Building a superpotential for the log-cosh potential in four dimensions, one function at a time

In the continuum in four dimensions, H = −∇² + V(r) (ħ = 1, mass ½), with V(r) = 20 ln(cosh(r)). Bound the lowest level E with ℓ = 0 and with ℓ = 2 by factorizing H. Errors are relative to the kinetic energy.

Bounds are rounded outwards (lower ones down, upper ones up). Errors come from the printed numbers, unless stated otherwise.

For ℓ = 0 and any φ(r), let A = d/dr − 3/(2r) + φ. On reduced radial functions H = A†A + L, where L = V + φ′ + 3φ/r − φ², so E ≥ inf L (Barta), as A†A ≥ 0. If the solution of Au = 0 has a finite norm and energy, it gives the upper bound ⟨L⟩. Maximizing inf L is a convex problem. Of 32 candidate terms, each step adds the one that does best and can be rounded and proved in interval arithmetic, with near ties going to the shorter formula. A few of the others, picked by rank, are compared with it, using unrounded and uncertified optima. The tables give each step's bounds, L at a few radii, and the time to round and prove the lower bound. Errors are measured from the middle of the node count's interval.

1. Alone, r/√(4 + r²) leaves an error of 3.4%. Using r/(4 + r²) instead would make it 3.2 times as large, and using r e^(−0.25r²) instead would make it 4.0 times as large. With φ = 6r/√(4 + r²), L = 20 ln(cosh(r)) + 24/√(4 + r²) − 36r²/(4 + r²) − 6r²/(4 + r²)^(3/2) ≥ 11.6, tightest at r ≈ 0.83. Here u = r^(3/2) exp(−6√(4 + r²)).
2. Adding r e^(−0.25r²) removes 96% of the error. That gain would be 93% as large with r/(4 + r²), under 1% with e^(−r) and under 1% with a constant. With φ = 7.98r/√(4 + r²) − 1.035r e^(−0.25r²), L = 20 ln(cosh(r)) + 31.92/√(4 + r²) − 63.6804r²/(4 + r²) − 7.98r²/(4 + r²)^(3/2) − 4.14e^(−0.25r²) + 0.5175r²e^(−0.25r²) + 16.5186r²e^(−0.25r²)/√(4 + r²) − 1.071225r²e^(−0.5r²) ≥ 11.7778, tightest at r ≈ 0.79. Here u = r^(3/2) exp(−7.98√(4 + r²) − 2.07e^(−0.25r²)).
3. Adding r e^(−r²) removes 95% of the error. That gain would be 98% as large with r/(4 + r²), under 1% with e^(−r) and under 1% with a constant. With φ = 7.88r/√(4 + r²) − 0.9611r e^(−0.25r²) − 0.03247r e^(−r²), φ′ = 31.52/(4 + r²)^(3/2) + 0.48055(r² − 2)e^(−0.25r²) + 0.03247(2r² − 1)e^(−r²) and L ≥ 11.78565, tightest at r ≈ 0.56 and 1.3.
4. Adding r/(4 + r²) removes 42% of the error. That gain would be 27% as large with r/√(1 + r²). With φ = 7.2r/√(4 + r²) − 1.314r e^(−0.25r²) − 0.08973r e^(−r²) + 3.00076r/(4 + r²), φ′ = 28.8/(4 + r²)^(3/2) + 0.657(r² − 2)e^(−0.25r²) + 0.08973(2r² − 1)e^(−r²) − 3.00076(2 + r)(r − 2)/(4 + r²)² and L ≥ 11.78582, tightest at r ≈ 0, 0.80 and 1.4.
5. Adding r/√(1 + r²) removes 51% of the error. That gain would be 97% as large with r/(1 + r²). With φ = 6.4r/√(4 + r²) − 1.692r e^(−0.25r²) − 0.1652r e^(−r²) + 6.29r/(4 + r²) + 0.0313r/√(1 + r²), φ′ = 25.6/(4 + r²)^(3/2) + 0.846(r² − 2)e^(−0.25r²) + 0.1652(2r² − 1)e^(−r²) − 6.29(2 + r)(r − 2)/(4 + r²)² + 0.0313/(1 + r²)^(3/2) and L ≥ 11.78594, tightest at r ≈ 0.48 and 0.97.

A validated node count gives 11.78605708 < E < 11.78605709, with a kinetic energy near 5.52.
step | lower | error | upper | error | L(0.2) | L(0.49) | L(0.77) | L(1.1) | L(2) | time
1 | 11.6 | 3.4% | 11.797 | 0.20% | 11.95 | 11.76 | 11.61 | 11.78 | 15.92 | 10 ms
2 | 11.7778 | 0.15% | 11.7860593 | 0.000040% | 11.8135 | 11.7908 | 11.7779 | 11.7882 | 11.7872 | 30 ms
3 | 11.78565 | 0.0074% | 11.7860585 | 0.000026% | 11.78572 | 11.78566 | 11.78574 | 11.78583 | 11.891 | 70 ms
4 | 11.78582 | 0.0043% | 11.78605761 | 9.5×10⁻⁶% | 11.78592 | 11.78599 | 11.78582 | 11.78608 | 11.8453 | 0.1 s
5 | 11.78594 | 0.0021% | 11.78605738 | 5.3×10⁻⁶% | 11.78621 | 11.78595 | 11.78599 | 11.78599 | 11.8245 | 0.3 s

Refitting without one term multiplies the final unrounded error by 17 (r/√(4 + r²)), 7.3 (r e^(−0.25r²)), 3.8 (r e^(−r²)), 3.2 (r/(4 + r²)) and 2.1 (r/√(1 + r²)). At step 5 the dual optimum (uncertified), the lowest-energy distribution that these terms can't rule out, puts probabilities 0.41, 0.52 and 0.07 at r ≈ 0.49, 0.95 and 1.5. Its ⟨r⟩ ≈ 0.800 and ⟨V⟩ ≈ 6.27 compare with the true 0.799 and 6.27.

For ℓ = 2, L = V + φ′ + 7φ/r − φ².

1. Alone, r e^(−0.2r) leaves an error of 2.6%. Using r/√(4 + r²) instead would make it 1.3 times as large, and using r e^(−0.04r²) instead would make it 1.3 times as large. With φ = 3.3r e^(−0.2r), L = 20 ln(cosh(r)) + 26.4e^(−0.2r) − 0.66r e^(−0.2r) − 10.89r²e^(−0.4r) ≥ 22.31, tightest at r ≈ 1.2.
2. Adding r e^(−0.5r) removes 97% of the error. That gain would be 98% as large with r/√(25 + r²). With φ = 4.22r e^(−0.2r) − 1.322r e^(−0.5r), L = 20 ln(cosh(r)) + 33.76e^(−0.2r) − 0.844r e^(−0.2r) − 17.8084r²e^(−0.4r) − 10.576e^(−0.5r) + 0.661r e^(−0.5r) + 11.15768r²e^(−0.7r) − 1.747684r²e^(−r) ≥ 22.5705, tightest at r ≈ 0.91 and 1.6.
3. Adding r/√(1 + r²) removes 17% of the error. That gain would be 54% as large with r e^(−0.04r²). With φ = 4.21r e^(−0.2r) − 1.8r e^(−0.5r) + 0.4233r/√(1 + r²), φ′ = 0.842(5 − r)e^(−0.2r) + 0.9(r − 2)e^(−0.5r) + 0.4233/(1 + r²)^(3/2) and L ≥ 22.5718, tightest at r ≈ 1.0 and 1.7.

A validated node count gives 22.5780592 < E < 22.5780593, with a kinetic energy near 10.2.
step | lower | error | upper | error | L(0.5) | L(0.88) | L(1.2) | L(1.5) | L(2) | time
1 | 22.31 | 2.6% | u ∉ L² | – | 23.76 | 22.63 | 22.31 | 22.49 | 23.74 | 10 ms
2 | 22.5705 | 0.074% | u ∉ L² | – | 22.6442 | 22.5708 | 22.5749 | 22.5710 | 22.6466 | 40 ms
3 | 22.5718 | 0.061% | 22.578075 | 0.00015% | 22.6445 | 22.5750 | 22.5747 | 22.5747 | 22.6009 | 70 ms

At step 3 the dual optimum (uncertified), the lowest-energy distribution that these terms can't rule out, puts probabilities 0.67 and 0.33 at r ≈ 0.991 and 1.67. Its ⟨r⟩ ≈ 1.22 and ⟨V⟩ ≈ 12.4 compare with the true 1.21 and 12.4.

These factorizations alone put the excitation energy between 10.7857 and 10.7922.